The magnetization curve of the spin-(½, 1) Heisenberg two-leg ladder

Each cell n ∈ ℤ has spins aₙ and bₙ of lengths ½ and 1 (ħ = 1), and

H = H₀ − h Sᶻ_total, with H₀ = Σₙ [aₙ·aₙ₊₁ + bₙ·bₙ₊₁ + 0.5 aₙ·bₙ].

Bound M, the ground state's Sᶻ per cell, for h ≥ 0.

Bounds on energies, M and h are rounded outwards (lower ones down, upper ones up). Widths come from the printed bounds.

Let e(h) be the ground-state energy per cell. At h = 2.4, the translates of

K = a₂·a₃ + 0.5 b₁·b₂ + 0.5 b₂·b₃ + 0.5 a₂·b₂ − 1.75 aᶻ₂ − 0.65 aᶻ₃ − 0.5 bᶻ₁ − 1.4 bᶻ₂ − 0.5 bᶻ₃

add up to H. The lowest sectors of K begin at −2.802 for total Sᶻ = 0 (26 states), −3.0051 for 1 (22), −3.003 for 2 (13) and −2.787 for 3 (5). So e(2.4) ≥ −3.006.

Below, L ≤ e comes in the same way from clusters of up to nine spins, with optimized weights. These are separate certificates, which are not printed, and L(2.4) = −2.881 improves on the bound from K. A matrix-product state with ⟨H₀⟩ ≤ ε and magnetization m (both rounded safely) gives e ≤ U = ε − hm, rounded up. Reversing all spins shows that M ≥ 0 for h > 0. A ground state at h is a trial state at h′, so (h′ − h)M ≤ U(h) − L(h′), and the best h′ on each side gives the last column. A cluster certificate proves M = 1.5 for h > 4.319.

h | ε | m | U | L | proved M
0 | −2.0074 | 0 | −2.0074 | −2.079 | within ±0.19
0.4 | −1.9896 | 0.0779 | −2.0207 | −2.096 | 0 to 0.29
0.8 | −1.9172 | 0.1977 | −2.0753 | −2.153 | 0 to 0.42
1.2 | −1.7858 | 0.3287 | −2.1802 | −2.25 | 0.10 to 0.54
1.6 | −1.5891 | 0.469 | −2.3395 | −2.406 | 0.23 to 0.68
2 | −1.3164 | 0.6203 | −2.557 | −2.612 | 0.38 to 0.81
2.4 | −0.9625 | 0.7811 | −2.8371 | −2.881 | 0.56 to 0.97
2.8 | −0.557 | 0.9372 | −3.1811 | −3.223 | 0.75 to 1.11
3.2 | −0.1444 | 1.075 | −3.5844 | −3.622 | 0.90 to 1.20
3.6 | 0.261 | 1.1944 | −4.0388 | −4.063 | 1.04 to 1.32
4 | 0.7048 | 1.311 | −4.5392 | −4.565 | 1.19 to 1.41
4.4 | 1.5 | 1.5 | −5.1 | −5.1 | 1.5

The trial magnetization rises at every step of this grid until it saturates.

At h = 2, the rows 1.2 and 2.4 give (−2.25 + 2.557)/0.8 ≤ M ≤ (−2.557 + 2.881)/0.4. That interval depends on the cluster (a run of sites in the order a₁, b₁, a₂, …) as follows. The row b₁…b₃ beats the −3.006 of K on the same cluster, because K has simple weights in place of the optimal ones.

best of up to three clusters of each length, by the sum of both L | L(1.2) | L(2.4) | M(2) | width, as a part of saturation | time
a₁…b₂ | −2.819 | −3.164 | 0 to 1.5 | 100% | 0.03 s
b₁…b₃ | −2.475 | −2.99 | 0.10 to 1.09 | 66% | 0.07 s
a₁…b₃ | −2.35 | −2.966 | 0.25 to 1.03 | 52% | 0.2 s
b₁…b₄ | −2.303 | −2.916 | 0.31 to 0.90 | 39% | 0.9 s
a₁…b₄ | −2.278 | −2.909 | 0.34 to 0.88 | 36% | 1 s
first table (up to 9 spins) | −2.25 | −2.881 | 0.38 to 0.81 | 29% | 5 s

The rounded table can't prove an exactly flat plateau, but it limits how wide one can be. A state of magnetization M has ⟨H₀⟩ ≥ L + hM for every row of the first table. To be a ground state it must lie at or below every trial energy, which is possible only between the fields listed here for chosen values of M.

M | ⟨H₀⟩ ≥ | lowest h | highest h
0 | −2.079 | 0 | (−1.9172 + 2.079)/0.1977 ≤ 0.82
1/2 | −1.606 | (−1.606 + 1.7858)/(0.5 − 0.3287) ≥ 1.04 | (−0.9625 + 1.606)/(0.7811 − 0.5) ≤ 2.29
1 | −0.422 | (−0.422 + 0.9625)/(1 − 0.7811) ≥ 2.46 | (0.261 + 0.422)/(1.1944 − 1) ≤ 3.52